Three charges in a plane, odd under reflection: a lower bound from the local energy, built term by term

Particles 1, 2 and 3 move in the xy plane with masses 1, 1 and 1 and charges −1, −1 and 2, and their centre of mass is at rest. The distances of 1 and 2 from 3 are a and b, and from each other u. Throughout, ∇² stands for Σ∇ᵢ²/mᵢ and ∇f·∇g for Σ∇ᵢf·∇ᵢg/mᵢ, summed over the moving particles. E is the lowest level with orbital angular momentum 0 whose spatial wave function is odd under y → −y. In units with ħ = 1, in which the Coulomb energy of unit charges at unit distance is 1,
  H = −∇²/2 + V, with V = −2/a − 2/b + 1/u.
A large variational calculation gives E ≈ −0.644934 (computed), and the continuum for this symmetry starts at −4/9 (the symmetry rules out s orbitals). The task is to prove a lower bound without a basis set.

Use Hylleraas's coordinates s = a + b, t = a − b and u. Let p = ab, and let c = (a² + b² − u²)/(2ab) be the cosine of the angle at 3. So V = 1/u − 2s/p, and the configurations are |t| ≤ u ≤ s. The Cartesian coordinates x₁, y₁, x₂, y₂ are measured from 3. The lowest state is unique and has no nodes beyond those that its symmetry forces, so it is χ times a function of s, t and u that is even in t, where χ = x₁y₂ − y₁x₂. As ∇²χ = 0, ∇²(χf) = χΔf, where Δf = ∇²f + 2∇χ·∇f/χ. Then
  |∇s|² = 4 + 2c, |∇t|² = 4 − 2c, |∇u|² = 2, ∇s·∇t = 0, ∇s·∇u = s(1 − c)/u, ∇t·∇u = t(1 + c)/u, Δs = 6s/p, Δt = −6t/p, Δu = 6/u.

The local energy of φ = χ exp(−S) is
  W = Hφ/φ = V + ΔS/2 − |∇S|²/2.
For any state ψ of this form, integration by parts gives ⟨ψ|H − W|ψ⟩ = ∫|∇ψ − ψ∇φ/φ|²/2 ≥ 0, so E ≥ inf W (Barta's inequality). Here S must be finite inside the region. It may have cusps, but no kink across a surface, which would add a delta function to W. W is concave in the coefficients of S, so optimizing them is a convex problem with one constraint for each configuration, and only a few constraints are active. Adding a multiple of f to S changes W at the rate Δf/2 − ∇S·∇f. It can raise the best bound by at most its coefficient times the sum of these rates, weighted by the active constraints' Lagrange multipliers. Limits are for ε → 0⁺. Where W diverges, the constraint is that its leading coefficient is not negative, and the rates are those of that coefficient. The rates use the printed coefficients. Multipliers and optimized values are only computed. The multipliers add up to 1, apart from those where W diverges, and negligible ones are left out. “Proved” means that W ≥ the bound, with its denominators cleared, was verified rigorously for all configurations by Bernstein subdivision. Proved bounds are rounded down, and the gaps and their percentages come from the bounds and E as printed.

Start with S = αs + βu, for which
  W = (3β + 1)/u − 2α² − β² − αβs(1 − c)/u + (3α − 2)s/p − α²c.
With β = 0 and α = 0.67, E ≥ −1.35 is proved, which leaves a gap of 0.71 to the computed E.
At the optimum, the active constraints are:
  (1) s = 2/ε, t = 1/ε, u = 1/ε (both far away, in line on the same side of 3): W → −3α² − β², multiplier 1
  (2) s = 5 + ε, t = 5, u = 5 (particle 2 at 3, in line on the same side of 3): εW → 6α − 4, multiplier 0.67

Each new term comes from a scan of simple ones, with constants sized from the variational wave function. Every candidate in turn is added, with all the coefficients roughly optimized, and one is picked by how much of the gap it closes, with a penalty for a long Δf. The other candidates shown are sampled afterwards, favouring those that gain, but leaving out any that beat it or nearly tie. Pairs of the candidates shown are tried too, though some may be skipped. A pair is kept only if it looks clearly better than those tried that include the term picked and have no tiny coefficient. The search also tries dropping a term that it added earlier, or changing any constant in it. These tries are reported only when they are adopted.

Round 1. About 80 candidates are tried for a term γf, including these:
  f = ln(50 + a²) + ln(50 + b²), Δf = 16/(50 + a²) − 8a²/(50 + a²)² + 16/(50 + b²) − 8b²/(50 + b²)².
  f = t²/u, Δf = −2t²(3 + 2c)/u³ + 4(2 − c)/u − 12t²/(up).
  f = t⁴/s³, Δf = 24t²(2 − c)/s³ + 24t⁴(2 + c)/s⁵ − 42t⁴/(s³p).
  f = st²/(200 + s² + t²), Δf = 4s(2 − c)/(200 + s² + t²) − 6st²/(p(200 + s² + t²)) + 8st²(c − 8)/(200 + s² + t²)² − 12s³t²/(p(200 + s² + t²)²) + 12st⁴/(p(200 + s² + t²)²) + 16s³t²(2 + c)/(200 + s² + t²)³ + 16st⁴(2 − c)/(200 + s² + t²)³.
  f = st²/(s² + t²), Δf = 4s(s⁶ − 21s⁴t² + 2s⁴u² − 13s²t⁴ − 8s²t²u² + 9t⁶ + 6t⁴u²)/((s² + t²)³(s² − t²)).
With all the coefficients optimized again:
  f | rates at (1), (2) | weighted sum | best γ | bound
  ln(50 + a²) + ln(50 + b²) | 0, 0 | 0 | no gain (meaning under about 1% of what is left to gain)
  t²/u | 0, −12 | −8.0 | −0.056 | −1.00
  t⁴/s³ | 0.75, −42 | −27 | −0.012 | −1.22
  st²/(200 + s² + t²) | 0.48, −0.6 | 0.078 | no gain
  st²/(s² + t²) | 0.48, −3 | −1.5 | −0.14 | −1.15
Keep t²/u, so that S = αs + βu + γt²/u.
With γ = −0.06, β = 0.27 and α = 0.55, E ≥ −1.02 is proved, which leaves a gap of 0.38.
At the optimum, the active constraints are:
  (1) s = 1.25/ε, t = 0, u = 0.25/ε (both far away, 23° apart as seen from 3): W → −2.92α² − 0.4αβ − β², multiplier 1
  (2) s = ε, t = 0, u = ε (both at 3, in line on opposite sides of 3): εW → 12α + 3β + 6γ − 7, multiplier 0.22
  (3) s = 5 + ε, t = 5, u = 5 (particle 2 at 3, in line on the same side of 3): εW → 6α − 12γ − 4, multiplier 0.11

Round 2. About 80 candidates are tried for a term δf, including these:
  f = 1/(30 + s + u), Δf = −6/(u(30 + s + u)²) − 6s/(p(30 + s + u)²) + 4(3 + c)/(30 + s + u)³ + 4s(1 − c)/(u(30 + s + u)³).
  f = u²/(2 + s)³, Δf = 16/(2 + s)³ + 12s(c − 1)/(2 + s)⁴ − 18su²/(p(2 + s)⁴) + 24u²(2 + c)/(2 + s)⁵.
  f = ln(5 + s + u), Δf = 6/(u(5 + s + u)) + 6s/(p(5 + s + u)) − 2(3 + c)/(5 + s + u)² + 2s(c − 1)/(u(5 + s + u)²).
  f = u²/(20 + s)³, Δf = 16/(20 + s)³ + 12s(c − 1)/(20 + s)⁴ − 18su²/(p(20 + s)⁴) + 24u²(2 + c)/(20 + s)⁵.
  f = u²/(s + u), Δf = 16/(s + u) + 4s(c − 1)/(s + u)² − 14u/(s + u)² − 6su²/(p(s + u)²) + 4su(1 − c)/(s + u)³ + 4u²(3 + c)/(s + u)³.
With all the coefficients optimized again:
  f | rates at (1), (2), (3) | weighted sum | best δ | bound
  1/(30 + s + u) | 0, −0.017, −0.0038 | −0.0042 | −92 | −0.74
  u²/(2 + s)³ | 0, 0, −0.19 | −0.021 | no gain
  ln(5 + s + u) | 0, 3, 0.4 | 0.70 | 0.67 | −0.73
  u²/(20 + s)³ | 0, 0, −0.0012 | −0.00013 | no gain
  u²/(s + u) | −0.14, −0.75, −1.5 | −0.47 | −0.33 | −0.93
Keep ln(5 + s + u), so that S = αs + βu + γt²/u + δ ln(5 + s + u).
With δ = 0.7, γ = −0.088, β = 0.04 and α = 0.491, E ≥ −0.733 is proved, which leaves a gap of 0.088.
At the optimum, the active constraints are:
  (1) s = 4.36, t = 0.04, u = 2.95 (85° apart as seen from 3): multiplier 0.75
  (2) s = 1.14/ε, t = 0.09/ε, u = 0.14/ε (both far away, 11° apart as seen from 3): multiplier 0.25
  (3) s = 1/ε + ε, t = 1/ε, u = 1/ε (particle 2 at 3, particle 1 far away, in line on the same side of 3): εW → 6α − 12γ − 4, multiplier 0.085

Round 3. About 80 candidates are tried for a term ηf, including these:
  f = t²/(10 + s)³, Δf = 4(2 − c)/(10 + s)³ − 12t²/(p(10 + s)³) − 18st²/(p(10 + s)⁴) + 24t²(2 + c)/(10 + s)⁵.
  f = u²/(5 + u), Δf = 16/(5 + u) − 14u/(5 + u)² + 4u²/(5 + u)³.
  f = su²/(50 + s² + t²).
  f = t²/(2 + s)³, Δf = 4(2 − c)/(2 + s)³ − 12t²/(p(2 + s)³) − 18st²/(p(2 + s)⁴) + 24t²(2 + c)/(2 + s)⁵.
With all the coefficients optimized again:
  f | rates at (1), (2), (3) | weighted sum | best η | bound
  t²/(10 + s)³ | 0.0013, 0, 0 | 0.00098 | 5.1 | −0.726
  u²/(5 + u) | 0.15, −0.080, 0 | 0.093 | 0.43 | −0.712
  su²/(50 + s² + t²) | 0.13, 0.024, 3 | 0.36 | 0.23 | −0.696
  t²/(2 + s)³ | 0.015, 0, 0 | 0.011 | 0.64 | −0.724
Keep su²/(50 + s² + t²), so that S = αs + βu + γt²/u + δ ln(5 + s + u) + ηsu²/(50 + s² + t²).
With η = 0.23, δ = 0.8, γ = −0.067, β = −0.08 and α = 0.47, E ≥ −0.699 is proved, which leaves a gap of 0.054.
At the optimum, the active constraints are:
  (1) s = 6.49, t = 2.8, u = 4.45 (72° apart as seen from 3): multiplier 0.907
  (2) s = 2, t = 0, u = 1.5 (97° apart as seen from 3): multiplier 0.06
  (3) s = 11, t = 0, u = 11 (in line on opposite sides of 3): multiplier 0.03
  (4) s = 1, t = 0, u = 1 (in line on opposite sides of 3): multiplier 0.003
Constraint (3) lies on s = u, t = 0, where
  W = (12α + 3β + 6γ − 7)/u + 15δ/(u(5 + 2u)) − 4δ/(5 + 2u)² + 24ηu/(50 + u²) − 44ηu³/(50 + u²)² + 8ηu⁵/(50 + u²)³ − (α + β + 2δ/(5 + 2u) + 3ηu²/(50 + u²) − 2ηu⁴/(50 + u²)²)².

Round 4. About 70 candidates are tried for a term ζf, including these:
  f = ln(50 + a²) + ln(50 + b²).
  f = u²/(20 + s²), Δf = 16/(20 + s²) + 8s²(c − 1)/(20 + s²)² − 4u²(2 + c)/(20 + s²)² − 12s²u²/(p(20 + s²)²) + 16s²u²(2 + c)/(20 + s²)³.
  f = u²/(2 + s)², Δf = 16/(2 + s)² + 8s(c − 1)/(2 + s)³ − 12su²/(p(2 + s)³) + 12u²(2 + c)/(2 + s)⁴.
  f = t²/(2 + s)³.
  f = ln(20 + a²) + ln(20 + b²), Δf = 16/(20 + a²) − 8a²/(20 + a²)² + 16/(20 + b²) − 8b²/(20 + b²)².
The rates are left out, because not all their weighted sums are reliable.
With all the coefficients optimized again:
  f | best ζ | bound
  ln(50 + a²) + ln(50 + b²) | 0.47 | −0.693
  u²/(20 + s²) | 0.37 | −0.686
  u²/(2 + s)² | 0.34 | −0.682
  t²/(2 + s)³ | 0.34 | −0.693
  ln(20 + a²) + ln(20 + b²) | 0.18 | −0.694
Some of their pairs, including the one that looked best, as ζf + κg:
  f | g | best ζ, κ | bound
  ln(50 + a²) + ln(50 + b²) | u²/(2 + s)² | 0.10, 0.35 | −0.681
  u²/(20 + s²) | t²/(2 + s)³ | 0.31, 0.19 | −0.686
  ln(50 + a²) + ln(50 + b²) | u²/(20 + s²) | 0.26, 0.35 | −0.676
  u²/(2 + s)² | t²/(2 + s)³ | 0.46, −0.19 | −0.681
Keep ln(50 + a²) + ln(50 + b²) and u²/(20 + s²), so that S = αs + βu + γt²/u + δ ln(5 + s + u) + ηsu²/(50 + s² + t²) + ζ(ln(50 + a²) + ln(50 + b²)) + κu²/(20 + s²).
With κ = 0.35, ζ = 0.26, η = 0.23, δ = 0.86, γ = −0.069, β = −0.146 and α = 0.4585, E ≥ −0.678 is proved, which leaves a gap of 0.033.

So far, S = 0.4585s − 0.146u − 0.069t²/u + 0.86 ln(5 + s + u) + 0.23su²/(50 + s² + t²) + 0.26(ln(50 + a²) + ln(50 + b²)) + 0.35u²/(20 + s²)
gives E ≥ −0.678. The gap is 4.7% of the first one, and 16% of the binding energy. Optimized, all the terms give −0.676, and leaving out one that was added earlier would give:
  without t²/u: −0.85
  without ln(5 + s + u): −1.00
  without su²/(50 + s² + t²): −0.726
  without ln(50 + a²) + ln(50 + b²): −0.686

The search went further. Those steps are left out, as each gained little or was not proved, but they did lead to a better bound. The best one proved is E ≥ −0.673, which leaves a gap of 0.028, and comes from
  S = 0.45s − 0.15u − 0.062t²/u + 0.9 ln(5 + s + u) + 0.21su²/(50 + s² + t²) + 0.34(ln(50 + a²) + ln(50 + b²)) + 0.5u²/(20 + s²) − 0.14t²/(20 + s²).